Bound states of a tree with two attractive vertices and four leads

The wires are AB, AD, BE of length 1; BC, DF of length 2. Half-infinite leads start at C (two of them), D and E. A continuous ψ has the energy ∫ψ′² + Σαψ(vertex)², with α = −1 at D; α = −1/2 at A; α = 0 at B; α = 3 at C, E and F. Count the levels λ = −κ² below the continuum, and bound them.

Bounds on λ and κ are rounded outwards (lower ones down, upper ones up), and for the supersolution κ coth κℓ is rounded down and κ/sinh κℓ up. Percentages and factors come from the printed bounds, and are rounded up.

For given vertex values, named after the vertices, the least energy is approached with ψ linear on the wires and nearly constant on the leads:

3A²/2 + 5B²/2 + 7C²/2 + D²/2 + 4E² + 7F²/2 − 2AB − 2AD − BC − 2BE − DF
= (7/2)(C − B/7)² + 4(E − B/4)² + (61/28)(B − 28A/61)² + (127/122)(A − 122D/127)² − (117/254)(D + 127F/117)² + (473/117)F².

With one negative square, there is exactly one negative level.

Cutting every wire at its midpoint lowers all levels, and forcing ψ = 0 at a vertex's neighbours raises the lowest. Either way, each attractive vertex is left at the centre of a star, whose κ solves one equation.

vertex | cut star | pinned star
A | κ[2 tanh(κ/2)] = 1/2, κ ≤ 0.723 | unbound: Σ1/ℓ = 2 ≥ 1/2
D | κ[1 + tanh(κ/2) + tanh(κ)] = 1, κ ≤ 0.562 | unbound: Σ1/ℓ = 3/2 ≥ 1

So λ₁ ≥ −0.523. No pinned star binds, though the network does.

For given vertex values, the least energy plus κ²∫ψ² is a quadratic form. Its matrix Q has the diagonal α + κ×(leads) + Σκ coth κℓ and the off-diagonals −κ/sinh κℓ. At κ = 0.32, (κ coth κℓ, κ/sinh κℓ) is (1.033, 0.984) for ℓ = 1; (0.566, 0.468) for ℓ = 2. Rounded down and applied to (44, 19, 3, 51, 5, 7), Q gives

A: 1.566×44 − 0.984×(19 + 51) = 0.024
B: 2.632×19 − 0.984×(44 + 5) − 0.468×3 = 0.388
C: 4.206×3 − 0.468×19 = 3.726
D: 0.919×51 − 0.984×44 − 0.468×7 = 0.297
E: 4.353×5 − 0.984×19 = 3.069
F: 3.566×7 − 0.468×51 = 1.094

Such a positive vector with no negative row (a supersolution) makes Q positive semidefinite, so λ₁ ≥ −0.1024. In general Q has one negative pivot for each level below −κ². Take the pivots from A to F.

At κ = 0.31 they are 1.56, 2.01, 4.07, 0.089, 2.75, 0.078, and at 0.309 the negative one is F's −0.054, so −0.09610 ≤ λ₁ ≤ −0.09548.

Against that upper bound, κ² of the deepest cut star overstates the binding energy by at most a factor of 5.5, and the supersolution, with κ set just above the numerical ground state's, overstates it by at most 7.3%.

With R the inverse of the zero-energy form's matrix, changing one α by −1/Rᵥᵥ makes that form singular, and a level passes through zero.

vertex | α | Rᵥᵥ | the count becomes
A | −1/2 | −366/473 | 0 for α ≥ 145/183 ≈ 0.792
B | 0 | 140/473 | 2 for α < −473/140 ≈ −3.38
C | 3 | 138/473 | 2 for α < −59/138 ≈ −0.428
D | −1 | −889/473 | 0 for α ≥ −416/889 ≈ −0.468
E | 3 | 127/473 | 2 for α < −92/127 ≈ −0.724
F | 3 | 117/473 | 2 for α < −122/117 ≈ −1.04